Ground state of a quantum graph with two independent loops and four Dirichlet ends

The wires are AB, AC, BD, BE, CD, DF, EG, EH, FH, AO, CO, FO, HO of length 1. On each, the Hamiltonian is −d²/dx². At an end marked O, ψ = 0. At the vertices A to H, ψ is continuous and its outgoing slopes add up to zero. Bound the lowest level λ₁.

Bounds are rounded outwards (lower ones down, upper ones up), and the tabulated energies are rounded up. Gaps come from the printed bounds.

The total length is 13, and cutting EG would isolate a part from O, so rearrangement onto an interval with one free end gives λ₁ ≥ π²/676 ≥ 0.0146.

The torsion function w solves −w″ = 1. Its vertex values, named after the vertices, obey Σ(own − neighbour's)/ℓ = Σℓ/2, summed over a vertex's wires, of lengths ℓ:

6A − 2B − 2C = 3
−2A + 6B − 2D − 2E = 3
−2A + 6C − 2D = 3
−2B − 2C + 6D − 2F = 3
−2B + 6E − 2G − 2H = 3
−2D + 6F − 2H = 3
−2E + 2G = 1
−2E − 2F + 6H = 3

So (A, B, C, D, E, F, G, H) = (293, 440, 280, 388, 480, 285, 533, 308)/106.

wire | ℓ | w, with x from the first end | maximum | ∫w | ∫w²
AB | 1 | 293/106 + 100x/53 − x²/2 | 4.151 at B | 3.541 | 12.70
AC | 1 | 293/106 + 20x/53 − x²/2 | 2.835 at x = 20/53 | 2.786 | 7.77
BD | 1 | 220/53 + x/106 − x²/2 | 4.151 at x = 1/106 | 3.989 | 15.93
BE | 1 | 220/53 + 93x/106 − x²/2 | 4.536 at x = 93/106 | 4.423 | 19.58
CD | 1 | 140/53 + 161x/106 − x²/2 | 3.660 at D | 3.234 | 10.55
DF | 1 | 194/53 − 25x/53 − x²/2 | 3.660 at D | 3.258 | 10.69
EG | 1 | 240/53 + x − x²/2 | 5.028 at G | 4.862 | 23.66
EH | 1 | 240/53 − 119x/106 − x²/2 | 4.528 at E | 3.800 | 14.66
FH | 1 | 285/106 + 38x/53 − x²/2 | 2.946 at x = 38/53 | 2.881 | 8.30
AO | 1 | 293/106 − 120x/53 − x²/2 | 2.764 at A | 1.465 | 2.79
CO | 1 | 140/53 − 227x/106 − x²/2 | 2.642 at C | 1.404 | 2.55
FO | 1 | 285/106 − 116x/53 − x²/2 | 2.689 at F | 1.428 | 2.64
HO | 1 | 154/53 − 255x/106 − x²/2 | 2.906 at H | 1.536 | 3.06

For a positive function, the least value of −w″/w is a lower bound (Barta), so λ₁ ≥ 1/max w ≥ 0.1988. As a trial state, w gives λ₁ ≤ ∫w/∫w² ≈ 38.61/134.9, at most 0.2863.

A bound on λ₂ comes from the trace of the Green function. Between vertices it is the inverse R of the conductance matrix, and 318R has the lower triangle

A: 167
B: 103 233
C: 80 76 164
D: 73 125 94 209
E: 69 153 54 93 297
F: 36 66 42 90 72 162
G: 69 153 54 93 297 72 615
H: 35 73 32 61 123 78 123 173

Setting ψ = 0 at all vertices lowers no level, and reduces Σ1/λₙ by T = Σℓ(Rᵤᵤ + Rᵤᵥ + Rᵥᵥ)/3 = (503 + 411 + 567 + 683 + 467 + 461 + 1209 + 593 + 413 + 167 + 164 + 162 + 173)/954 = 1991/318. It leaves the lowest levels π² and π². So 1/λ₁ ≤ T + 1/π², or λ₁ ≥ 0.1571, and 1/λ₂ ≤ T + 2/π² − 1/0.2863, or λ₂ ≥ 0.336.

The energy of w is 38.61/134.9 ≈ 0.2862, and its variance is 13/134.9 − 0.2862² ≈ 0.0145. Temple's bound is 0.2862 − 0.0145/(0.336 − 0.2862), which leaves nothing. Each further step solves −v″ = w and replaces w by v. The table gives its energy and variance, and Temple's bound both with λ₂ ≥ 0.336 and with λ₂ ≥ 0.894, which an exact count of levels proves.

step | upper | variance | lower, with 0.336 | with 0.894 | smaller gap/upper | time so far
1 | 0.2863 | 0.0145 | no bound | 0.2624 | 8.3% | <1 ms
2 | 0.280566 | 0.0002806 | 0.27550 | 0.28010 | 0.17% | 2 ms
3 | 0.2802202 | 2.176×10⁻⁵ | 0.279830 | 0.280184 | 0.013% | 4 ms
4 | 0.2801896 | 2.01×10⁻⁶ | 0.2801535 | 0.2801863 | 0.0012% | 5 ms